Is there a gap in a qutrit chain with the moves 02 ↔ 11 and 12 ↔ 21?

Each site of an infinite chain has the states |0⟩, |1⟩, |2⟩, and H = Σhᵢ, where hᵢ acts on 2 consecutive sites as P₁ + P₂ + (1/2)P₃, with orthogonal projectors on
P₁: 2|02⟩ − |11⟩
P₂: |12⟩ − |21⟩
P₃: the span of |01⟩, |10⟩, |22⟩
Bound Δ, the infimum of the positive spectrum over all finite defects and domain walls between zero-energy states.

All bounds are rounded outwards (lower ones down, upper ones up). The percentage width comes from the printed bounds, as does the percentage after “at least”, which is rounded down.

The moves conserve the count N(1) + 2N(2). Up to period 3, the repeating pattern on which no term acts is 0.

Upper bounds. H maps a finite defect in such patterns only to other shapes and positions of it, and any positive level among these is at least Δ. A search of hundreds of defects for low levels gave these examples:
- …000 201 000… and …000 1101 000… form a closed class, which stays in place. On it 5H = [[9,−2], [−2,11]]. Here the lowest level is (10 − √5)/5 ≤ 1.553.
- …000 1 000… cannot move. On it H = 1.
- …000 2 000… and …000 11 000… form a closed class, which stays in place. On it 5H = [[4,−2], [−2,6]]. Here the lowest level is (5 − √5)/5 ≤ 0.5528.

On 3 sites, h₁+h₂ splits the strings on which it acts into connected classes:
001 (and 3 more with this spectrum): 1/2
002 011 (and 1 more with this spectrum): [[8,−4], [−4,7]]/10, characteristic polynomial 10x² − 15x + 4, eigenvalues (15 − √65)/20, (15 + √65)/20
010 (and 2 more with this spectrum): 1
012 021 102 111: [[10,−5,0,0], [−5,13,0,−4], [0,0,13,−4], [0,−4,−4,4]]/10, characteristic polynomial 200x⁴ − 800x³ + 1032x² − 449x + 34, eigenvalues 0.0950, 0.711, 1.42, 1.78
022 112 121 202 211: [[13,−4,0,0,0], [−4,7,−5,0,0], [0,−5,10,0,−5], [0,0,0,8,−4], [0,0,−5,−4,7]]/10, characteristic polynomial 200x⁵ − 900x⁴ + 1430x³ − 935x² + 210x − 4, eigenvalues 0.0209, 0.417, 0.968, 1.39, …
120 210: [[1,−1], [−1,2]]/2, characteristic polynomial 4x² − 6x + 1, eigenvalues (3 − √5)/4, (3 + √5)/4
122 212 221: [[2,−1,0], [−1,2,−1], [0,−1,2]]/2, characteristic polynomial (x − 1)(2x² − 4x + 1), eigenvalues (2 − √2)/2, 1, (2 + √2)/2

A short certificate, checked exactly, is M = 0.2{h₁,h₂} + 0.5{h₂,h₃} + 0.3{h₃,h₄} + 0.4{h₁,h₃} + 0.6{h₂,h₄} + {h₁,h₄} + ΣᵢΣ_P aᵢ(P) g(P) Pᵢ ≥ 0, where h = Σg(P) P:
projector | g | a₁, a₂, a₃, a₄ | g − Σa
P₁ | 1 | 0.1, 0.3, 0.35, 0.1 | 0.15
P₂ | 1 | 0.1, 0.25, 0.3, 0.2 | 0.15
P₃ | 1/2 | 0.01, 0.15, 0.16, 0.03 | 0.15
The anticommutators have total weight 1 at each distance up to 3, as in H², and farther terms commute and have products ≥ 0. So the translates of M add up to at most H² − 0.15H, and Δ ≥ 0.15.

Lower bounds. Let εₘ be the least nonzero level of m consecutive terms with open ends. Terms more than 1 apart commute, so their products are ≥ 0, and ‖h‖ ≤ 1. Squaring the block and adding its translates, as Knabe did, then gives Δ ≥ (mεₘ − 1)/(m − 1). Gosset and Mozgunov's weights j(m + 1 − j) on the terms give (28/27)(ε₆ − 3/28) at m = 6. More flexibly, a semidefinite program makes Σᵢⱼhᵢhⱼ/(m − |i − j|) − γΣhᵢ/m + Y⊗1 − 1⊗Y ≥ 0 on the block, where Y acts on the excited states of m − 1 terms, within each class of strings that they connect. Over all translates Y cancels and only distant products are missing, so H² ≥ γH and Δ ≥ γ.
m | largest matrix | εₘ ≥ | in the class of | Knabe | Gosset–Mozgunov | unknowns in Y | γ | seconds
2 | 5 | 0.0209 | 022 | none | none | 5 | fails (≈ −0.41) | 0.02
3 | 12 | 0.0747 | 0122 | none | none | 47 | 0.148 | 0.08
4 | 30 | 0.1347 | 00222 | none | none | 256 | 0.293 | 0.2
5 | 76 | 0.1909 | 120000 | none | 0.0525 | 1557 | 0.427 | 2
6 | 196 | 0.1909 | 1200000 | 0.0290 | 0.0868 | – | not run | 0.2

What mattered at m = 5. Each version of that inequality is limited by a worst block state (uncertified), whose products at distance 0, 1, … add up to about the best γ, in units of its energy. With Y = 0 it has 31, 69, ≈0, ≈0, ≈0% of its energy on successive terms, whereas Y forces equal shares.
version | % of its energy in the leading parts of h | products by distance | γ
Y = 0 | P₃: 69, P₂: 31 | 0.6572, −0.5803, ≈0, ≈0, ≈0 | 0.0768
no products beyond distance 1 | P₃: 55, P₂: 23, P₁: 22 | 0.726, −0.777 | none
full | P₃: 51, P₁: 26, P₂: 23 | 0.746, −0.754, 0.262, 0.107, 0.066 | 0.427

So 0.427 ≤ Δ ≤ 0.5528, a width of 23% of the upper bound. The level ε₆ ≤ 0.1910, with 28, 72, ≈0, ≈0, ≈0, ≈0% of its energy on successive terms, lies at least 55% below Δ: the ends put it inside the bulk gap.